Gap of a valence-bond solid of spins 2, 1 and 3

An infinite chain repeats the sites A, B, C, D, of spins 2, 1, 2, 3. H = Σhᵢ has P(3) on AB, 4P(3) on BC, P(3) + P(4) + P(5) on CD and 2P(3) + 2P(4) + 2P(5) on DA, where P(J) projects two neighbours on total spin J. Bound the bulk gap Δ.

All bounds are rounded outwards (lower ones down, upper ones up). The percentage width comes from the printed bounds, as does the percentage after “at least”, which is rounded down.

The ground state Ω has n = 1, 1, 3, 3 spin-½ singlets on AB, BC, CD, DA, which caps J at 2, 2, 2, 2, and is unique by the AKLT argument. With x = Sᵢ·Sᵢ₊₁:
AB: J = 1, 2, 3 has x = −3, −1, 2, so h = (x + 3)(x + 1)/15
BC: J = 1, 2, 3 has x = −3, −1, 2, so h = 4(x + 3)(x + 1)/15
CD: J = 1, 2, 3, 4, 5 has x = −8, −6, −3, 1, 6, so h = (x + 8)(x + 6)(3x² − 26x + 63)/2520
DA: J = 1, 2, 3, 4, 5 has x = −8, −6, −3, 1, 6, so h = (x + 8)(x + 6)(3x² − 26x + 63)/1260

Upper bounds. The single mode ΣuᵢSᵢᶻΩ is orthogonal to Ω. Sᵢᶻ raises a bond's total spin J by at most 1, so the bond costs K|uᵢ − uᵢ₊₁|², with K the product of the top J's probability, the mean squared matrix element and the first penalty. Correlations are ⟨SᵢᶻSⱼᶻ⟩ = (Sᵢ+1)(Sⱼ+1)/3 times −n/(n+2) for each bond between.
bond | J: probability | squared element | K | −n/(n+2)
AB | 1: 1/2, 2: 1/2 | 2 → 3: 14/45 | 7/45 | −1/3
BC | 1: 1/2, 2: 1/2 | 2 → 3: 14/45 | 28/45 | −1/3
CD | 1: 3/5, 2: 2/5 | 2 → 3: 6/5 | 12/25 | −3/5
DA | 1: 3/5, 2: 2/5 | 2 → 3: 6/5 | 24/25 | −3/5
For uᵢ = (−1)ⁱ a cell has energy 1996/225 and squared norm 268/9, so Δ ≤ 499/1675. Multiplying uᵢ by 1, 0, 2, 2 on A, B, C, D changes these to 4267/225 and 273/4, so Δ ≤ 0.278. Optimizing a plane wave that alters Ω's matrix-product tensors on 1, 2, 3 sites (24, 84, 362 parameters, 0.5 s) gives Δ ≤ 0.233, 0.197, 0.195 at a phase per cell of 0. On 2 sites, waves with Sᶻ = 0, 1, 2 give 0.197, 0.197, 0.553.

On three sites the penalized spins of the two bonds overlap by 6j symbols. The lowest sectors of h₁ + h₂ with several states in which both bonds can be penalized:
sites | total spin | bond spins | overlaps | least nonzero level
ABC | 2 | 3 × 3 | [[1/5]] | 25E² − 125E + 96 = 0, E = (25 − √241)/10
ABC | 3 | 3 × 3 | [[2/5]] | 4/5
ABC | 4 | 3 × 3 | [[2/3]] | 9E² − 45E + 20 = 0, E = (15 − √145)/6
BCD | 2 | 3 × 3 | [[2/5]] | 4/5
BCD | 3 | 3 × 3,4 | [[√2/2,1/√14]] | (E − 1)(7E² − 35E + 12) = 0, E = (35 − √889)/14
BCD | 4 | 3 × 3,4,5 | [[√22/6,√330/30,√5/15]] | 1
BCD | 5 | 3 × 4,5 | [[2√5/5,√5/5]] | 1
CDA | 1 | 3 × 3 | [[2/5]] | 25E² − 75E + 42 = 0, E = (15 − √57)/10
CDA | 2 | 3,4 × 3,4 | [[7/10,√21/14], [√21/14,1/14]] | 1225E⁴ − 7350E³ + 14187E² − 9486E + 1440 = 0, E = 0.2118
CDA | 3 | 3,4,5 × 3,4,5 | [[19/60,√7/4,√77/42], [√7/4,41/140,√11/70], [√77/42,√11/70,1/210]] | 0.7546
DAB | 2 | 3 × 3 | [[2/5]] | 25E² − 75E + 42 = 0, E = (15 − √57)/10
DAB | 3 | 3,4 × 3 | [[√2/2], [1/√14]] | (E − 2)(7E² − 21E + 6) = 0, E = (21 − √273)/14
DAB | 4 | 3,4,5 × 3 | [[√22/6], [√330/30], [√5/15]] | 2
DAB | 5 | 4,5 × 3 | [[2√5/5], [√5/5]] | 2
Over all sectors, listed or not, the nonzero levels are at least 0.493 on ABC; 0.3702 on BCD; 0.2117 on CDA; 0.3198 on DAB. As H² ≥ Σ(hᵢ + hᵢ₊₁)² − Σhᵢ², and h² is at most its largest weight times h, H² ≥ γH holds with γ, set by BC, equal to 0.493 + 0.3702 − 4, which is not positive.

Lower bounds. Let εₘ be the least nonzero level of m consecutive terms with open ends. Terms more than 1 apart commute, so their products are ≥ 0, and ‖h‖ ≤ 4. Squaring the block and adding its translates, as Knabe did, then gives Δ ≥ (mεₘ − 4)/(m − 1), which no length below makes positive. More flexibly, a semidefinite program makes Σᵢⱼhᵢhⱼ/(m − |i − j|) − γΣhᵢ/m + Y⊗1 − 1⊗Y ≥ 0 on the block, where Y acts on the excited states of m − 1 terms, within each total spin. Over all translates Y cancels and only distant products are missing, so H² ≥ γH and Δ ≥ γ.
m | largest matrix | εₘ ≥ | its total spin and sites | unknowns in Y | γ | seconds
2 | 5 | 0.2117 | 2, CDA | 8 | fails (≈ −0.77) | 0.07
3 | 13 | 0.2118 | 1, BCDA | 103 | 0.0729 | 0.4
4 | 63 | 0.2127 | 2, BCDAB | 1354 | 0.175 | 2
5 | 280 | 0.2136 | 0, BCDABC | – | not run | 0.5

What mattered at m = 4. Each version of that inequality is limited by a worst block state (uncertified), whose products at distance 0, 1, … add up to about the best γ, in units of its energy. With Y = 0 it has 5, 6, 68, 21% of its energy on successive terms, whereas Y forces equal shares, on average over where the block starts.
version | % of its energy in the leading parts of h | products by distance | γ
Y = 0 | CD(3): 63, DA(3): 20, BC(3): 6, CD(4): 5, the rest: 6 | 1.398, −1.663, 0.165, 0.005 | none
no products beyond distance 1 | CD(3): 37, AB(3): 28, DA(3): 20, BC(3): 9, the rest: 6 | 1.471, −1.645 | none
full | CD(3): 48, AB(3): 22, DA(3): 22, BC(3): 5, the rest: 3 | 1.390, −1.394, 0.174, 0.005 | 0.175

So 0.175 ≤ Δ ≤ 0.195, a width of 10% of the upper bound. The bound from the best explicit u above is too high by at least 42%.